Seven quantum particles joined as a network of 13 bonds: bounds from springs

Seven distinguishable particles of mass 1 move in the two-dimensional continuum at zero total momentum. They are bonded along 16, 17, 25, 27, 34, 35, 36, 37, 45, 46, 47, 56, 67, and H = Σpᵢ²/2mᵢ + Σ_bonds v(r), with ħ = 1. Bound the ground-state energy E for v = −1/r and v = r⁴.

Bounds are rounded outwards (lower ones down, upper ones up), and the constants in their formulas in the safe direction. Percentages come from the printed numbers.

If the kinetic energy is at least Σap², with each p conjugate to its bond, then E is at least the sum of the lowest levels e(a) of ap² + v. The naive split divides each particle's 1/2m equally among its bonds. Any springs kr²/2 on the bonds give a split that wastes nothing: if their ground state has ⟨r²⟩ = D on a bond, then a = kD²/2 and p = Σₗ⟨rₗ·r⟩pₗ/⟨r²⟩ (optimized Hall–Post). In the tables D, a and e are rounded down in turn, and sums count each bond of a row. For k = 1 the normal modes' z = ω² solve (z − 5)(z⁵ − 21z⁴ + 167z³ − 621z² + 1067z − 679) = 0, and are 1.72, 2.23, 4.55, 5, 5.93, 6.58, so Σω = ΣD ≈ 12.17.
bonds | naive a | D | a
16 | 1/4 + 1/10 = 7/20 | 1.04266 | 0.54356
17 | 1/4 + 1/10 = 7/20 | 1.04194 | 0.54281
25 | 1/4 + 1/8 = 3/8 | 1.08257 | 0.58597
27 | 1/4 + 1/10 = 7/20 | 1.06424 | 0.56630
34 | 1/8 + 1/8 = 1/4 | 0.89442 | 0.39999
35, 45 | 1/8 + 1/8 = 1/4 | 0.91283 | 0.41662
36, 46 | 1/8 + 1/10 = 9/40 | 0.86744 | 0.37622
37, 47 | 1/8 + 1/10 = 9/40 | 0.88355 | 0.39033
56 | 1/8 + 1/10 = 9/40 | 0.88797 | 0.39424
67 | 1/10 + 1/10 = 1/5 | 0.83018 | 0.34459

For v = −1/r, scaling gives e(a) = −1/a. The best springs obey k ∝ 1/D^(3/2), solved by iteration (0.07 s) and rounded.
bond | naive e | e at k = 1 | tuned k | D | a | e
16 | −2.858 | −1.840 | 0.54 | 1.3489 | 0.4912 | −2.036
17 | −2.858 | −1.843 | 0.53 | 1.3623 | 0.4918 | −2.034
25 | −2.667 | −1.707 | 0.47 | 1.4815 | 0.5157 | −1.940
27 | −2.858 | −1.766 | 0.48 | 1.4529 | 0.5066 | −1.974
34 | −4.000 | −2.501 | 0.95 | 0.9225 | 0.4042 | −2.475
35 (×2) | −4.000 | −2.401 | 0.87 | 0.9823 | 0.4197 | −2.383
36 (×2) | −4.445 | −2.659 | 1 | 0.8940 | 0.3996 | −2.503
37 (×2) | −4.445 | −2.562 | 0.93 | 0.9390 | 0.4100 | −2.440
56 | −4.445 | −2.537 | 0.9 | 0.9576 | 0.4126 | −2.424
67 | −5.000 | −2.902 | 1 | 0.8937 | 0.3993 | −2.505
Summing over bonds gives E ≥ −50.466 (naive), −30.340 (k = 1) and −30.040 (tuned k). Parabolas α + 1.96 kr²/2 that touch v lie above it, so envelope theory gives Σα + Σω ≤ −22.515 + 10.721 × √1.96, and E ≤ −7.505. A Gaussian with variances sD has ⟨H⟩ ≤ 2.6801/s − 15.900/√s, so E ≤ −23.582 at s = 0.114. Write it as exp(−ρ²/4s). Any function of this hyperradius ρ sees at most −0.89337∇² − 51.550/ρ in 12 dimensions, the operator that reproduces those terms, so E ≤ −24.583.
Thus −30.040 ≤ E ≤ −24.583. Relative to the best upper bound, the three splits fall short by 105%, 23% and 22%, and the envelope misses by 69%. Tuning the springs closes 5% of the gap left at k = 1.

For v = r⁴, scaling gives e(a) ≥ 2.34482 a^(2/3). The best springs obey k ∝ D, solved by iteration (0.05 s) and rounded.
bond | naive e | e at k = 1 | tuned k | D | a | e
16 | 1.164 | 1.56173 | 0.98 | 1.06997 | 0.56096 | 1.59489
17 | 1.164 | 1.56029 | 0.97 | 1.06884 | 0.55407 | 1.58180
25 | 1.219 | 1.64194 | 1 | 1.09842 | 0.60326 | 1.67409
27 | 1.164 | 1.60499 | 0.99 | 1.08263 | 0.58018 | 1.63111
34 | 0.930 | 1.27294 | 0.87 | 0.96113 | 0.40184 | 1.27686
35 (×2) | 0.930 | 1.30798 | 0.88 | 0.97256 | 0.41618 | 1.30706
36 (×2) | 0.867 | 1.22199 | 0.85 | 0.93524 | 0.37173 | 1.21225
37 (×2) | 0.867 | 1.25236 | 0.86 | 0.94625 | 0.38501 | 1.24095
56 | 0.867 | 1.26071 | 0.86 | 0.94855 | 0.38689 | 1.24499
67 | 0.801 | 1.15250 | 0.81 | 0.89035 | 0.32105 | 1.09940
Summing over bonds gives E ≥ 12.637 (naive), 17.61976 (k = 1) and 17.62366 (tuned k). Parabolas α + 2.69 kr²/2 that touch v lie below it, so envelope theory gives Σα + Σω ≥ −4.752 + 11.557 × √2.69, and E ≥ 14.202. A Gaussian with variances sD has ⟨H⟩ ≤ 2.8895/s + 101.72 s², so E ≤ 17.898 at s = 0.242. Functions of its hyperradius see at most −0.96317∇² + 0.60548 ρ⁴ in 12 dimensions, so E ≤ 17.814.
Thus 17.62366 ≤ E ≤ 17.814. Relative to the best upper bound, the three splits fall short by 29%, 1.1% and 1.1%, and the envelope misses by 20%. Tuning the springs closes 2% of the gap left at k = 1.